Deep tunnelling of SnD₃ in vinylstannane

The SnD₃ group of vinylstannane (SMILES C=[CH][SnH3]) turns about its Sn–C bond. In cm⁻¹, on 2π-periodic functions,

H = −2.6 d²/dφ² + V, V = 320(1 − cos 3φ)/2 + 5(1 − cos 6φ)/2.

V was fitted to MP2/def2-TZVPP energies along a relaxed scan, and F = 2.6 comes from the reduced moment of inertia; the rounded numbers define H.

The ground state, of energy E₀, has period 2π/3. The lowest level whose state gains a phase exp(2πi/3) over that angle lies higher by δ. Bound δ without subtracting two energies. All claims are about this model, not about experiment.

Bounds on E₀, δ and the integrals M and R are rounded outwards (lower ones down, upper ones up), but the tabulated q± and ψ± to the nearest. Ratios, percentages and bounds on δ come from the printed numbers.

Put θ = 3φ, let ψ be the ground state, and write M = ∫ψ² dθ and R = ∫ψ⁻² dθ over one period. Write the other state as fψ, with f(θ + 2π) = exp(2πi/3)f(θ). Then δ = min 23.4∫ψ²|f′|²/∫ψ²|f|². Over any period f changes by √3|f|, so by Cauchy–Schwarz 3|f|² ≤ R∫ψ²|f′|², and δ ≥ 70.2/(MR). Since 4·5 < 320, V rises all the way from θ = 0 to π, and ψ falls. Now try f = 1 + (exp(2πi/3) − 1)t, with t(θ) = R⁻¹∫₀^θ ψ⁻². It has |f|² = 1 − 3t(1 − t), and ψ²t ≤ θ/R up to π, so ∫ψ²|f|² ≥ M − 3π²/R and δ ≤ 70.2/(MR − 3π²).

A rough E₀ is enough. With c = cos θ, exp(1.77c) has local energy 91.69014 − 118.582c + 68.30986c² ≥ 40.2, which is Barta's lower bound. The state cos^6(θ/2) has ⟨c⟩ = 6/7 and energy 23.4·6²/44 + 320/14 + 5·13/(7·8) ≈ 19.15 + 22.86 + 1.16. So 40.2 ≤ E₀ ≤ 43.2.

Start at the barrier top with ψ = 1, ψ′ = 0, and follow ψ″ = qψ, q = (V − E₀)/23.4, into the well. By Sturm's comparison a larger q makes ψ larger. On 8 steps of 22.5°, use q₊ = (max V − 40.2)/23.4 or q₋ = (min V − 43.2)/23.4, with values of ψ± at each step's end:

θ | V | q₋ | q₊ | ψ₋ | ψ₊
180° to 157.5° | 320.0 to 308.6 | 11.34 | 11.96 | 2.01 | 2.07
157.5° to 135° | 308.6 to 275.6 | 9.933 | 11.47 | 6.70 | 7.45
135° to 112.5° | 275.6 to 225.5 | 7.790 | 10.06 | 21.1 | 26.6
112.5° to 90° | 225.5 to 165.0 | 5.205 | 7.919 | 56.9 | 85.0
90° to 67.5° | 165.0 to 103.0 | 2.557 | 5.333 | 125 | 231
67.5° to 45° | 103.0 to 49.4 | 0.2634 | 2.685 | 216 | 513
45° to 22.5° | 49.4 to 12.9 | −1.294 | 0.3916 | 286 | 899
22.5° to 0° | 12.9 to 0.0 | −1.846 | −1.166 | held | 1220

The first entries are cosh(3.367π/8) and cosh(3.458π/8). ψ₋ is held constant from the step on which it would turn down, since the true ψ keeps rising. Integrating exactly, M ≤ 2∫ψ₊² ≤ 1440000 and R ≤ 2∫ψ₋⁻² ≤ 0.598, which already proves δ ≥ 8.15×10⁻⁵ cm⁻¹. The table refines the steps, and its starred rows use 42.837 ≤ E₀ ≤ 42.84, from 9 plane waves and a Schur complement.

steps | M | R | δ | upper/lower | time
8 | [146000, 1440000] | [0.579, 0.598] | [8.15×10⁻⁵, 0.000831] | 10 | 2 ms
20 | [296000, 800000] | [0.5804, 0.5878] | [0.000149, 0.000409] | 2.7 | 3 ms
100 | [420000, 575000] | [0.5814, 0.5855] | [0.000208, 0.000288] | 1.38 | 8 ms
500 | [450000, 538000] | [0.5817, 0.5851] | [0.000223, 0.000269] | 1.21 | 40 ms
2500 | [456000, 531000] | [0.5817, 0.5851] | [0.000225, 0.000265] | 1.18 | 200 ms
2500* | [464400, 467700] | [0.584599, 0.584634] | [0.0002567, 0.0002587] | 1.0078 | 200 ms
20000* | [465810, 466290] | [0.5846126, 0.5846198] | [0.00025751, 0.00025782] | 1.0012 | 1.5 s

At 2500 steps the rough E₀ accounts for 95% of ln(upper/lower). In the end E₀ is known to 0.003 cm⁻¹ and δ to 3.1×10⁻⁷, or 0.12% of itself; subtraction would need both levels to 9 digits (uncertified, it gives 0.00025765). Half a tunnelling period of the SnD₃ group in vinylstannane is about 6.5×10⁻⁸ s. Mathieu's deep-well formula 140.4·√(2/π)·s^(3/4)·exp(−4√s), with s = 320/23.4 ≈ 13.6752 and the term 5(1 − cos 6φ)/2 ignored, gives 0.000300, or 1.17 times the lower bound.

Gaps and ratios use the printed bounds unless stated. Intermediate decimals and uncertified values are each rounded from full precision. The final bounds are the row with 20000 steps, and the worked staircase is the first row.